A strict-correlation bound on the ground state of four electrons hopping on 10 sites in a row

A finite lattice model has four spin-polarized electrons, at most one per site. The sites are at A 0, B 1, C 2, D 3, E 4, F 5, G 6, H 7, J 8, K 9. The Coulomb pair energy 120/r is rounded to w = 120, 60, 40, 30, 24, 20, 17, 15, 13 at distances r = 1, 2, 3, 4, 5, 6, 7, 8, 9. A uniform field, adding 6 per unit of the first coordinate, gives the rounded site energies v = A 0, B 6, C 12, D 18, E 24, F 30, G 36, H 42, J 48, K 54. With n_i counting the particles on site i, the Hamiltonian is Ĥ = T + Σ v_i n_i + W, where W is the total repulsion and T hops with amplitude −t = −50 along the bonds AB, BC, CD, DE, EF, FG, GH, HJ, JK. E₀ is its lowest eigenvalue.

Bounds are rounded outwards (lower ones down, upper ones up). Gaps come from the printed numbers.

The pair energies are
    B   C   D   E   F   G   H   J   K
A 120  60  40  30  24  20  17  15  13
B     120  60  40  30  24  20  17  15
C         120  60  40  30  24  20  17
D             120  60  40  30  24  20
E                 120  60  40  30  24
F                     120  60  40  30
G                         120  60  40
H                             120  60
J                                 120

Upper bounds. Without hopping, the best configuration (list of occupied sites) is ACFK, with repulsion 60 + 24 + 13 + 40 + 17 + 30 = 184 and site energy 96, so E₀ ≤ 280. A trial vector from diagonalizing 210 states gives E₀ ≤ 49.62, with ⟨n⟩ = A 0.68, B 0.34, C 0.36, D 0.47, E 0.24, F 0.39, G 0.42, H 0.21, J 0.45, K 0.45 (rounding makes them total 4.01). Gaps are relative to the 230.38 that hopping gains.

Lower bounds. For any potential u, Ĥ = (T + Σ (v_i + u_i) n_i) + (W − Σ u_i n_i). The first part describes free fermions, and is at least the sum of its lowest filled levels, which are rounded down here. The second is classical, and is at least its minimum over the 210 configurations.
1. Take u = 0. The filled levels sum to −77.83 − 56.84 − 37.12 − 13.77 = −185.56. The classical minimum is 173, at ADGK. So E₀ ≥ −12.56 (gap 27%).
2. Take u = −v, which leaves bare hopping. The filled levels sum to −95.95 − 84.13 − 65.49 − 41.55 = −287.12. The classical minimum is 184 + 96 = 280, at ACFK. So E₀ ≥ −7.12 (gap 25%).
3. Take the mean field of the trial occupations, Σ_{j≠i} w_ij ⟨n_j⟩, rounded and shifted: u = (0, 81, 80, 64, 95, 70, 61, 84, 40, 8). The filled levels sum to −28.32 + 5.25 + 13.52 + 34.57 = 25.02. The classical minimum is 199 − 268 = −69, at BEHK. So E₀ ≥ −43.98 (gap 41%).
4. Maximize over u, which is Kohn–Sham theory with the strictly correlated functional, and round: u = (37, 63, 58, 62, 66, 58, 54, 50, 26, 0). The filled levels sum to −20.63 − 8.37 + 6.53 + 28.30 = 5.83. The classical minimum is 231 − 211 = 20, at ACEH (tied with ACFJ, ADFJ, ADGJ, ADGK, BDGJ, BDGK, BEGK and BEHK). So E₀ ≥ 25.83 (gap 10%).

Before u is rounded, mixtures of the free ground states and of the classical minima share one density, A 0.61, B 0.39, C 0.40, D 0.42, E 0.29, F 0.37, G 0.37, H 0.26, J 0.44, K 0.45 (uncertified). The determinant of the filled levels is itself a trial state, with energy at most 55.8. The gap of 23.79 has two sources: the trial vector lies 4.62 above step 4's sum of levels and 19.17 above its classical minimum. Eight of the vector's likeliest configurations are
configuration | repulsion W | Σu | W − Σu above its minimum | probability
ADGK | 40 + 20 + 13 + 40 + 20 + 40 = 173 | 153 | 0 | 0.059
ADGJ | 40 + 20 + 15 + 40 + 24 + 60 = 199 | 179 | 0 | 0.055
ADFJ | 40 + 24 + 15 + 60 + 24 + 40 = 203 | 183 | 0 | 0.055
ACFJ | 60 + 24 + 15 + 40 + 20 + 40 = 199 | 179 | 0 | 0.054
ADFK | 40 + 24 + 13 + 60 + 20 + 30 = 187 | 157 | 10 | 0.044
ACFK | 60 + 24 + 13 + 40 + 17 + 30 = 184 | 153 | 11 | 0.042
ACGK | 60 + 20 + 13 + 30 + 17 + 40 = 180 | 149 | 11 | 0.040
ACGJ | 60 + 20 + 15 + 30 + 20 + 60 = 205 | 175 | 10 | 0.039

Changing the hopping, with u optimized anew and each gap relative to that hopping's gain:
t | E₀ ≥, with u = 0 | E₀ ≥, best u | E₀ ≤ | gap
2 | 208.3 | 275.29 | 277.07 | 61%
8 | 198.3 | 250.66 | 257.74 | 32%
20 | 149.8 | 189.52 | 205.14 | 21%
50 | −12.6 | 25.83 | 49.62 | 10%
80 | −182.4 | −142.05 | −115.73 | 6.7%
200 | −869.1 | −824.67 | −795.67 | 2.7%